A sum of squares for a compass model in a field on an infinite two-leg ladder

Each site has a spin ½ with Pauli matrices X, Y, Z, and a string is a product of these. H is the sum of h over all shifts of the site numbers by multiples of 2. Enclose the ground-state energy per cell, e₀, for
  (a) h = −X₁X₂ − Z₁Z₃ − Z₂Z₄ − Y₁ − Y₂
  (b) h = −Z₁Z₂ − X₁X₃ − X₂X₄ − X₁ − X₂

Bounds are rounded outwards (lower ones down, upper ones up). Unless stated otherwise, percentages come from the rounded numbers as printed.

(a) Giving each term its own lowest eigenvalue, e₀ ≥ −5. The aim is to write the energy as a constant plus squares A†A, whose means cannot be negative. H is unchanged by shifts. Average the ground state over them, and write ≃ between operators that then have equal means. In A†A, two strings with real coefficients leave a cross term only if they commute, and a relative factor i reverses that. Take
  A₁ = 10 − 2Z₂Z₄ − 4X₃X₄ − 4Z₄Z₆ − 7Y₄ + 2iZ₂X₄ − iZ₂X₃Y₄ + Z₂Z₆
    A₁†A₁ = 191 − 84Z₂Z₄ − 76X₃X₄ − 84Z₄Z₆ − 132Y₄ + 36Z₂Z₆ + 2Z₂Y₄Z₆ ≃ 191 − 168Z₂Z₄ − 76X₁X₂ − 132Y₂ + 36Z₂Z₆ + 2Z₂Y₄Z₆
  A₂ = 3 − 2Z₁Z₃ − X₃X₄ − 2Y₃
    A₂² = 18 − 12Z₁Z₃ − 6X₃X₄ − 12Y₃ ≃ 18 − 12Z₁Z₃ − 6X₁X₂ − 12Y₁
  A₃ = 6 − 2Z₄Z₆ − X₅X₆ − 4Y₆ − 3Z₂Z₆
    A₃² = 66 − 24Z₄Z₆ − 12X₅X₆ − 48Y₆ − 36Z₂Z₆ + 12Z₂Z₄ ≃ 66 − 12Z₂Z₄ − 12X₁X₂ − 48Y₂ − 36Z₂Z₆
Let W = A₁†A₁ + 15A₂² + A₃², and compare it with the energy term by term:
operator | coefficient in W | in 180h
X₁X₂ | −76 + 15·(−6) − 12 = −178 | −180
Z₁Z₃ | 15·(−12) = −180 | −180
Z₂Z₄ | −168 − 12 = −180 | −180
Y₁ | 15·(−12) = −180 | −180
Y₂ | −132 − 48 = −180 | −180
Z₂Z₆ | 36 − 36 = 0 | 0
Z₂Y₄Z₆ | 2 | 0
1 | 191 + 15·18 + 66 = 527 | 0
So 180h ≃ W − 527 − 2X₁X₂ − 2Z₂Y₄Z₆. As ⟨W⟩ ≥ 0 and no string's mean exceeds 1 in size, e₀ ≥ (−527 − 2 − 2)/180 = −2.95.

For an upper bound, take the state (unnormalized, with Z = 1 on ↑), repeated every two sites:
  3|↑↑⟩ + i|↑↓⟩ + i|↓↑⟩ on sites 1 and 2, with ⟨Y₁⟩ = ⟨Y₂⟩ = 6/11, ⟨Z₁⟩ = ⟨Z₂⟩ = 9/11, ⟨X₁X₂⟩ = 2/11
A term's mean is the product of its parts' means in the blocks. This gives ⟨h⟩ = −2/11 − (9/11)·(9/11) − (9/11)·(9/11) − 6/11 − 6/11 = −316/121 ≤ −2.6115.

Hence −2.95 ≤ e₀ ≤ −2.6115, a gap of 13% of the trial energy's depth below the spectrum's mean (at 0). A ring of 12 sites gives −2.731 (uncertified). Of the unrounded lower bound's slack in that ring, in shares rounded to add up, the squares in turn hold 11%, 61%, 20%, and the leftover terms 8%.

(b) Term by term, e₀ ≥ −5. Average as before. Take
  A₁ = 4 − Z₁Z₂ − X₁X₃ − X₂X₄ − X₁ − X₂
    A₁² = 21 − 8Z₁Z₂ − 8X₁X₃ − 8X₂X₄ − 8X₁ − 8X₂ + 2X₁X₂X₃X₄ + 2X₃ + 2X₁X₂X₃ + 2X₁X₂X₄ + 2X₄ + 2X₁X₂ ≃ 21 − 8Z₁Z₂ − 8X₁X₃ − 8X₂X₄ − 6X₁ − 6X₂ + 2X₁X₂X₃X₄ + 2X₁X₂X₃ + 2X₁X₂X₄ + 2X₁X₂
Let W = A₁²:
operator | in W | in 8h
Z₁Z₂ | −8 | −8
X₁X₃ | −8 | −8
X₂X₄ | −8 | −8
X₁ | −6 | −8
X₂ | −6 | −8
X₁X₂X₃X₄ | 2 | 0
X₁X₂X₃ | 2 | 0
X₁X₂X₄ | 2 | 0
X₁X₂ | 2 | 0
1 | 21 | 0
So 8h ≃ W − 21 − 2X₁ − 2X₂ − 2X₁X₂X₃X₄ − 2X₁X₂X₃ − 2X₁X₂X₄ − 2X₁X₂. Thus e₀ ≥ (−21 − 2 − 2 − 2 − 2 − 2 − 2)/8 = −33/8 = −4.125.

For an upper bound, take the state, repeated every two sites:
  6|↑↑⟩ + 5|↑↓⟩ + 5|↓↑⟩ + 6|↓↓⟩ on sites 1 and 2, with ⟨X₁⟩ = ⟨X₂⟩ = 60/61, ⟨Z₁Z₂⟩ = 11/61
This gives ⟨h⟩ = −11/61 − (60/61)·(60/61) − (60/61)·(60/61) − 60/61 − 60/61 ≤ −4.0825.

Hence −4.125 ≤ e₀ ≤ −4.0825, a gap of 1.0% of the trial energy's depth below the spectrum's mean (at 0). A ring of 12 sites gives −4.083.